Temple and Schur bounds for Fe₅ as a centred tetrahedron

Sites 1, 2, 3, 4 are Fe²⁺ (s = 2); site 5 is Fe³⁺ (s = 5/2). H = Σ J Sᵢ·Sⱼ over 10 bonds (model values, cm⁻¹):
J = 20 on 1–5, 2–5, 3–5, 4–5
J = 12 on 1–2
J = 10 on 1–3, 2–4, 3–4
J = 8 on 1–4, 2–3
Bound E(S), the lowest energy of total spin S, and find the ground state's spin.

Bounds are rounded outwards (lower ones down, upper ones up), and the squared elements w and the terms of Schur's sum are rounded up. Errors and differences come from the printed numbers.

With S(…) summing spins, H is H₀ = 8 S₁·S₄ + 8 S₂·S₃ + 10 S(1,4)·S(2,3) + 20 S(1,2,3,4)·S₅ plus V = 2 S₁·S₂. If S(1,4), S(2,3) and S(1,2,3,4) have spins a, b and c, H₀ has Kambe's levels ε = −a(a+1) − b(b+1) − 5 c(c+1) + 10 S(S+1) − 183.5. Also 2 S₁·S₂ ≥ −2×2×(2 + 1) = −12.

By Weyl, a sector's nth level is at least its nth ε − 12; ρ is this bound for n = 2. Its first Kambe state has ⟨H⟩ = η ≥ E, where each bond of V adds J × projection factors × the dot product of the groups it joins. V's squared elements w to other states follow from 6j symbols, and only nonzero ones are listed. Temple gives E ≥ η − Σw/(ρ − η) if η < ρ. The Schur complement gives E ≥ L if L < ρ and Σ w/(ε − 12 − L) ≤ η − L.

S = 3/2, 60 multiplets: (a, b, c) = (4, 4, 4) at ε = −286, (3, 4, 4) at −278, (4, 3, 4) at −278, (2, 4, 4) at −272, …
  η = −286 + 2×(1/2)×(1/2)×(−10) = −291, and ρ = −290.
  To (3, 4, 4) at −278: w = 2²×65/28 < 9.286
  To (4, 3, 4) at −278: w = 2²×65/28 < 9.286
  To (3, 3, 4) at −270: w = 2²×117/196 < 2.388
  Temple: E ≥ −291 − 20.96/1 ≥ −311.96, worse than Weyl's −298.
  Schur: L = −294.95 works, as 9.286/4.95 + 9.286/4.95 + 2.388/12.95 ≤ 1.876 + 1.876 + 0.185 = 3.937 ≤ 3.95.

S = 5/2, 75 multiplets: (a, b, c) = (4, 4, 5) at ε = −286, (3, 4, 5) at −278, (4, 3, 5) at −278, (2, 4, 5) at −272, …
  η = −286 + 2×(1/2)×(1/2)×(−5) = −288.5, and ρ = −290.
  To (3, 4, 5) at −278: w = 2²×45/16 = 11.25
  To (4, 3, 5) at −278: w = 2²×45/16 = 11.25
  To (3, 3, 5) at −270: w = 2²×39/112 < 1.393
  Temple fails, as η ≥ ρ.
  Schur: L = −294.11 works, as 11.25/4.11 + 11.25/4.11 + 1.393/12.11 ≤ 2.738 + 2.738 + 0.116 = 5.592 ≤ 5.61.

Diagonalization certifies −292.84859 ≤ E(3/2) ≤ −292.84858. Errors from that upper end, relative to η − E ≈ −291 + 292.84858 = 1.84858, with Schur and Ritz keeping the lowest Kambe states exactly:
  Weyl: ≥ −298 (279%)
  Temple: ≥ −311.96 (1034%)
  1 state: ≥ −294.95 (114%), ≤ −291 (100%)
  3 states: ≥ −293.05 (11%), ≤ −292.69 (8.6%)
  5 states: ≥ −292.868 (1.1%), ≤ −292.828 (1.1%)
  10 states: ≥ −292.8535 (0.27%), ≤ −292.8390 (0.52%)
  16 states: ≥ −292.84859 (<0.01%), ≤ −292.84858 (<0.01%)
Second-order perturbation theory, −291 − 9.286/8 − 9.286/8 − 2.388/16 ≈ −293.47, is too low by 34% of η − E.

For other spins Weyl gives E(1/2) ≥ −288 from (4, 4, 3), E(7/2) ≥ −288 from (4, 4, 6), E(9/2) ≥ −268 from (4, 4, 7), and no less for the rest. That leaves S = 3/2 and 5/2 open. With every sector diagonalized, E(3/2) ≤ −292.84858 and any other spin has E ≥ −290.769, so 3/2 is lowest, by at least 2.07958 cm⁻¹.